At which order in the interaction does each density-matrix bound fail? Methyl isocyanate (CH₃NCO), (8e, 8o)

The model geometry is Cs, with these bond lengths in Å: C1–N 1.41; C2–N 1.19; C2–O 1.16; C1–H1, C1–H3 1.09; C1–H2 1.09. Angles: C2–N–C1 148°, O–C2–N 169°, H2–C1–N 108°, H1–C1–N 111°. Dihedrals: H1–C1–N–C2 −61°, O–C2–N–C1 180°, C2–N–C1–H2 180°. H is the Coulomb Hamiltonian of 8 electrons in the 8 active orbitals of a ¹A′ CASSCF/cc-pVDZ solution, with 11 inner orbitals (9 a′, 2 a″) kept full. The orbitals listed are the canonical Hartree–Fock orbitals of this H. This finite model is defined by its integrals in double precision, and its lower bounds say nothing about the continuum.

Orbitals (Cs labels; main atomic weights):
1 (a′): σ(C2–N); N 2s 48%, C2 2p 23%
2 (a′): σ(C–N); N 2p 51%, C1 2p 28%
3 (a′): π(C2–N); N 2p 71%, C2 2p 16%
4 (a″): π(C2–N); N 2p 72%, C2 2p 20%
5 (a′): π*(C2–N, C2–O); C2 2p 44%, N 2p 16%, non-valence 17%
6 (a″): π*(C2–N, C2–O); C2 2p 49%, N 2p 24%, non-valence 15%
7 (a′): σ*(C–N); C1 2p 30%, N 2s 28%, N 2p 12%
8 (a′): σ*(C2–N); N 2p 35%, C2 2s 33%

The determinant Φ with occupations |22220000⟩ lies at −206.8032 hartree. E is H's lowest singlet eigenvalue, in millihartree (mEh) from there, and −E will be called the correlation energy. Now let F be Φ's Fock operator and H(λ) = F + λ(H − F), with integrals again in double precision. E(λ) is its lowest singlet eigenvalue minus ⟨Φ|H(λ)|Φ⟩. How do the lower bounds on E(λ)/λ² depend on λ?

Energy bounds are rounded outwards (lower ones down, upper ones up). The gaps and percentages that follow come from the printed numbers.

⟨H⟩ is linear in the one- and two-electron density matrices (the moments), so its minimum under conditions that every state obeys is a lower bound, here certified in interval arithmetic. The minimizing moments are called the optimum. With annihilators a, occupations n = a†a and their total N, ⟨B†B⟩ ≥ 0 for any linear combination B of monomials aa (D), a†a† (Q) or a†a (G). For aaa (T1) or a†aa (T2), the three-electron terms cancel in ⟨B†B + BB†⟩ ≥ 0. The moments are spin-invariant, and obey the sum rules ⟨X(N − 8)⟩ = ⟨XS_z⟩ = 0 for X = 1 or a†a.

The orbital energies are −1225, −800, −483, −473, 500, 526, 713, 1040 mEh. As λ → 0, E/λ² tends to the MP2 energy. In it, moving electrons i,j → a,b gives −c(x² + y² − xy)/Δ, with the repulsion integrals x = (i,a|j,b) and y = (i,b|j,a), the rise Δ in orbital energies, and c = 1, 2 or 4 orderings of the indices. The largest terms are:
3,4 → 5,6: (3,5|4,6) = 116 and (3,6|4,5) = 15, so −4×(116² + 15² − 116×15)/1982 = −24.1
4,4 → 6,6: (4,6|4,6) = 152, so −152²/1998 = −11.6
2,4 → 6,8: (2,6|4,8) = 11 and (2,8|4,6) = 95, so −4×(11² + 95² − 11×95)/2839 = −11.4
3,3 → 5,5: (3,5|3,5) = 143, so −143²/1966 = −10.4
2,3 → 5,8: (2,5|3,8) = 4 and (2,8|3,5) = 87, so −4×(4² + 87² − 4×87)/2823 = −10.3
1,4 → 6,7: (1,6|4,7) = 32 and (1,7|4,6) = 86, so −4×(32² + 86² − 32×86)/2937 = −7.7
1,3 → 5,7: (1,5|3,7) = 16 and (1,7|3,5) = 68, so −4×(16² + 68² − 16×68)/2921 = −5.2
From unrounded integrals, all terms add up to −121.23 (uncertified).

Bounds on E/λ², from above by the numerically exact full-CI state Ψ, with each gap as a share of that correlation energy. Pauli caps each spin orbital at one electron, and – was not solved.
λ | weight of Φ | upper | D+Pauli | DQ | DG | DQG | DQG+T1 | DQG+T1+T2
1/32 | 0.99995 | −121.176 | −55817 (45963%) | −700 (478%) | −133.29 (10%) | −128.05 (5.7%) | −122.854 (1.4%) | –
1/16 | 0.99981 | −121.133 | −28428 (23368%) | −705 (482%) | −133.37 (10%) | −128.09 (5.7%) | −122.825 (1.4%) | –
1/8 | 0.9992 | −121.0790 | −14736 (12071%) | −714 (490%) | −133.59 (10%) | −128.24 (5.9%) | −122.814 (1.4%) | −121.0812 (0.0018%)
1/4 | 0.9970 | −121.1025 | −7895 (6419%) | −734 (506%) | −134.24 (11%) | −128.76 (6.3%) | −122.984 (1.6%) | −121.1154 (0.011%)
1/2 | 0.9878 | −121.7395 | −4476 (3577%) | −778 (539%) | −136.47 (12%) | −130.71 (7.4%) | −124.15 (2.0%) | −121.8187 (0.065%)
1 | 0.946 | −126.143 | −2819 (2135%) | −901 (614%) | −145.42 (15%) | −139.08 (10%) | −130.67 (3.6%) | −126.670 (0.42%)
2 | 0.408 | −178.72 | −2002 (1020%) | −1590 (790%) | −206.5 (16%) | −199.5 (12%) | −189.48 (6.0%) | −182.56 (2.1%)
−1/2 | 0.9874 | −123.3450 | −5779 (4585%) | −638 (417%) | −134.47 (9.0%) | −129.96 (5.4%) | −125.69 (1.9%) | −123.4143 (0.056%)
−1 | 0.946 | −127.400 | −3361 (2538%) | −616 (384%) | −140.15 (10%) | −136.18 (6.9%) | −132.44 (4.0%) | −127.931 (0.42%)
seconds at λ = 1 | – | – | 0.1 | 0.1 | 0.2 | 0.3 | 0.6 | 4.8

If a gap in E goes as λᵖ, then doubling λ multiplies the gap in E/λ² by 2ᵖ⁻².
conditions | λ | p
D+Pauli | 1/32 to 1/16 | 2 + log₂(28306.867/55695.824) = 1.0
DQ | 1/32 to 1/16 | 2 + log₂(583.867/578.824) = 2.0
DG | 1/32 to 1/16 | 2 + log₂(12.237/12.114) = 2.0
DQG | 1/32 to 1/16 | 2 + log₂(6.957/6.874) = 2.0
DQG+T1 | 1/32 to 1/16 | 2 + log₂(1.692/1.678) = 2.0
DQG+T1+T2 | 1/8 to 1/4 | 2 + log₂(0.0129/0.0022) = 4.6
To judge by these couplings: D+Pauli fails already at first order; DQ, DG, DQG and DQG+T1 get the second-order (MP2) term wrong; DQG+T1+T2 has an error that falls much faster than λ².

An eigenvalue is the least value of a condition's mean square over B with coefficients of norm 1. These are uncertified, like the moments below (– if above −10⁻⁵).
λ | 1/8 | 1/4 | 1/2 | 1 | 2 | −1/2 | −1
G at the DQ optimum | −0.044 | −0.17 | −0.56 | −1.6 | −3.0 | −0.39 | −0.97
T1 at the DQG optimum | −0.00005 | −0.00022 | −0.0011 | −0.0064 | −0.051 | −0.00054 | −0.0020
T2 at the DQG optimum | −0.00008 | −0.00034 | −0.0016 | −0.0090 | −0.066 | −0.00080 | −0.0029

At λ = 1/4, the DQ optimum violates G, for example on orbitals 1 [σ(C2–N)] and 2 [σ(C–N)]. Take B₁ = a†₂↓a₁↓ and B₂ = a†₁↑a₂↑.
rounded mean of | Ψ | DQ
B₁†B₁ = n₁↓(1−n₂↓) = n₁↓ − n₁↓n₂↓ | 0.0005 | −0.0006
B₂†B₂ = (1−n₁↑)n₂↑ = n₂↑ − n₁↑n₂↑ | 0.0004 | −0.0006
B₁†B₂ = a†₁↓a₂↓a†₁↑a₂↑ = a†₁↑a†₁↓a₂↓a₂↑ | 0.0001 | 0.0024
The last column's −0.0006 for B₁ is already impossible, and the cross term makes it worse. For B = B₁ − B₂, ⟨B†B⟩ = −0.0006 − 0.0006 − 2×0.0024 = −0.0060, against 0.0007 in Ψ.

At λ = 1/4, the DQG optimum violates T1, for example on orbitals 4 [π(C2–N)], 6 [π*(C2–N, C2–O)] and 7 [σ*(C–N)]. Take B₁ = a₇↓a₇↑a₆↑ and B₂ = a₆↑a₄↓a₄↑ (braces are anticommutators).
rounded mean of | Ψ | DQG
{B₁†, B₁} = n₆↑n₇↑n₇↓ + (1−n₆↑)(1−n₇↑)(1−n₇↓) = 1 − n₆↑ − n₇↑ − n₇↓ + n₆↑n₇↑ + n₆↑n₇↓ + n₇↑n₇↓ | 0.99832 | 0.99860
{B₂†, B₂} = n₄↑n₄↓n₆↑ + (1−n₄↑)(1−n₄↓)(1−n₆↑) | 0.00005 | −0.00001
{B₁†, B₂} = [n₆↑ + (1−n₆↑)]a†₇↑a†₇↓a₄↓a₄↑ = a†₇↑a†₇↓a₄↓a₄↑ | −0.00377 | −0.00710
The last column's −0.00001 for B₂ is already impossible, and the cross term makes it worse. For B = B₁ + 85B₂, ⟨B†B + BB†⟩ = 0.99860 − 7225×0.00001 − 170×0.00710 = −0.28065, against 0.71867 in Ψ.

At λ = 1/4, the DQG optimum violates T2, for example on orbitals 2 [σ(C–N)], 3 [π(C2–N)], 5 [π*(C2–N, C2–O)] and 8 [σ*(C2–N)]. Take B₁ = a†₈↓a₅↑a₂↑ and B₂ = a†₂↓a₃↑a₂↑.
rounded mean of | Ψ | DQG
{B₁†, B₁} = n₂↑n₅↑(1−n₈↓) + (1−n₂↑)(1−n₅↑)n₈↓ = n₈↓ + n₂↑n₅↑ − n₂↑n₈↓ − n₅↑n₈↓ | 0.00091 | 0.00091
{B₂†, B₂} = n₂↑(1−n₂↓)n₃↑ + (1−n₂↑)n₂↓(1−n₃↑) | 0.00030 | 0.00021
{B₁†, B₂} = [n₂↑ + (1−n₂↑)]a†₂↓a†₅↑a₈↓a₃↑ = a†₂↓a†₅↑a₈↓a₃↑ | −0.00045 | −0.00049
In the last column the cross term's size exceeds the Cauchy–Schwarz limit √(0.00091×0.00021) = 0.00044. For B = B₁ + 2B₂, ⟨B†B + BB†⟩ = 0.00091 + 4×0.00021 − 4×0.00049 = −0.00021, against 0.00031 in Ψ.

At λ = 2, the DQ optimum violates G, for example on orbitals 4 [π(C2–N)] and 6 [π*(C2–N, C2–O)]. For B = a†₄↑a₆↑, B†B = (1−n₄↑)n₆↑ = n₆↑ − n₄↑n₆↑ has the mean 0.182 in Ψ, but −1.000 in that optimum.

At λ = −1, the DG optimum violates Q, for example on orbitals 2 [σ(C–N)], 3 [π(C2–N)] and 5 [π*(C2–N, C2–O)]. Take B₁ = a†₅↑a†₅↓, B₂ = a†₃↑a†₃↓ and B₃ = a†₂↑a†₂↓.
rounded mean of | Ψ | DG
B₁†B₁ = (1−n₅↑)(1−n₅↓) = 1 − n₅↑ − n₅↓ + n₅↑n₅↓ | 0.9689 | 0.9674
B₂†B₂ = (1−n₃↑)(1−n₃↓) = 1 − n₃↑ − n₃↓ + n₃↑n₃↓ | 0.0063 | 0.0065
B₃†B₃ = (1−n₂↑)(1−n₂↓) = 1 − n₂↑ − n₂↓ + n₂↑n₂↓ | 0.0023 | 0.0024
B₁†B₂ = a₅↓a₅↑a†₃↑a†₃↓ = a†₃↑a†₃↓a₅↓a₅↑ | 0.0707 | 0.0815
B₁†B₃ = a₅↓a₅↑a†₂↑a†₂↓ = a†₂↑a†₂↓a₅↓a₅↑ | 0.0130 | 0.0300
B₂†B₃ = a₃↓a₃↑a†₂↑a†₂↓ = a†₂↑a†₂↓a₃↓a₃↑ | 0.0012 | 0.0004
For B = B₁ − 8B₂ − 5B₃, the last column gives ⟨B†B⟩ = 0.9674 + 64×0.0065 + 25×0.0024 − 16×0.0815 − 10×0.0300 + 80×0.0004 = −0.1286, against 0.2644 in Ψ.

The DQ gap is 40 times the DG gap with repulsion (λ = 1), and 38 times it with attraction (λ = −1).